Casimir bounds for a Heisenberg magnet on the complete bipartite graph of 2 + 4 sites

Site i has spin sᵢ and spin vector Sᵢ (ħ = 1). Enclose the lowest eigenvalue E₀ of
  (a) H = 3S₁·S₃ + 5S₁·S₄ + 4S₁·S₅ + 4S₁·S₆ + 4S₂·S₃ + 5S₂·S₄ + 4S₂·S₅ + 3S₂·S₆, with all spins 1/2
  (b) H = S₁·S₃ + S₁·S₄ + S₁·S₅ + S₁·S₆ + S₂·S₃ + S₂·S₄ + S₂·S₅ + S₂·S₆, with all spins 1
  (c) H = S₁·S₃ + S₁·S₄ + S₁·S₅ + S₁·S₆ + S₂·S₃ + S₂·S₄ + S₂·S₅ + S₂·S₆, with spin 1/2 on sites 1 and 2; 1 on sites 3, 4, 5 and 6

(a) Giving each term its own lowest eigenvalue, E₀ ≥ −24. Larger blocks can do better, and the addition of angular momenta solves some of them.

If the spins of two groups of sites add up to p ≥ q, the scalar product of their spin vectors is at least −q(p + 1). Allowing stars (a site with some of its neighbours), write H as the sum of the left sides in
  S₁·(S₄ + S₅ + S₆) ≥ −(1/2)·(5/2) = −5/4
  3S₁·(S₃ + S₄ + S₅ + S₆) ≥ −3·(1/2)·3 = −9/2
  S₂·(S₃ + S₄ + S₅) ≥ −5/4
  3S₂·(S₃ + S₄ + S₅ + S₆) ≥ −9/2
  S₄·(S₁ + S₂) ≥ −(1/2)·2 = −1
The shared terms add up: 1 + 3 + 1 = 5 for S₁·S₄, S₂·S₄; 1 + 3 = 4 for S₁·S₅, S₁·S₆, S₂·S₃, S₂·S₅. So E₀ ≥ −25/2 = −12.5. Allowing bipartite blocks (two groups with every bond between them) gains nothing.

For an upper bound, take the state with
  S₃ + S₄ + S₅ + S₆ (spin 2) and S₁ + S₂ (spin 1) coupled to spin 1 up, with scalar product −3 and ⟨S₁ᶻ⟩ = ⟨S₂ᶻ⟩ = −1/4, ⟨S₃ᶻ⟩ = ⟨S₄ᶻ⟩ = ⟨S₅ᶻ⟩ = ⟨S₆ᶻ⟩ = 3/8
In a group of sites at its largest spin p, Sᵢ acts as sᵢ/p times the group's spin, and an inner bond gives sᵢsⱼ. The moments follow from a rule: if spins p and q are coupled to total spin S with Sᶻ = S, the first has the mean z component [S(S+1) + p(p+1) − q(q+1)]/(2S + 2). This gives ⟨H⟩ = 3·(−3/8) + 5·(−3/8) + 4·(−3/8) + 4·(−3/8) + 4·(−3/8) + 5·(−3/8) + 4·(−3/8) + 3·(−3/8) = −12.

Hence −12.5 ≤ E₀ ≤ −12, a gap of 4.2% of the trial energy's depth below the spectrum's mean (at 0). Numerically (uncertified) E₀ ≈ −12.1038, so the lower bound has 79% of the slack.

(b) Term by term, E₀ ≥ −16.

Allowing stars, write H as the sum of the left sides in
  S₁·(S₃ + S₄ + S₅ + S₆) ≥ −1·5 = −5
  S₂·(S₃ + S₄ + S₅ + S₆) ≥ −5
So E₀ ≥ −10.

For an upper bound, take the state with
  S₃ + S₄ + S₅ + S₆ (spin 4) and S₁ + S₂ (spin 2) coupled to spin 2 up, with scalar product −10 and ⟨S₁ᶻ⟩ = ⟨S₂ᶻ⟩ = −2/3, ⟨S₃ᶻ⟩ = ⟨S₄ᶻ⟩ = ⟨S₅ᶻ⟩ = ⟨S₆ᶻ⟩ = 5/6
This gives ⟨H⟩ = −5/4 − 5/4 − 5/4 − 5/4 − 5/4 − 5/4 − 5/4 − 5/4 = −10. The bounds meet, so E₀ = −10.

(c) Term by term, E₀ ≥ −8.

Allowing stars, write H as the sum of the left sides in
  S₁·(S₃ + S₄ + S₅ + S₆) ≥ −(1/2)·5 = −5/2
  S₂·(S₃ + S₄ + S₅ + S₆) ≥ −5/2
So E₀ ≥ −5.

For an upper bound, take the state with
  S₃ + S₄ + S₅ + S₆ (spin 4) and S₁ + S₂ (spin 1) coupled to spin 3 up, with scalar product −5 and ⟨S₁ᶻ⟩ = ⟨S₂ᶻ⟩ = −3/8, ⟨S₃ᶻ⟩ = ⟨S₄ᶻ⟩ = ⟨S₅ᶻ⟩ = ⟨S₆ᶻ⟩ = 15/16
This gives ⟨H⟩ = −5/8 − 5/8 − 5/8 − 5/8 − 5/8 − 5/8 − 5/8 − 5/8 = −5. The bounds meet, so E₀ = −5.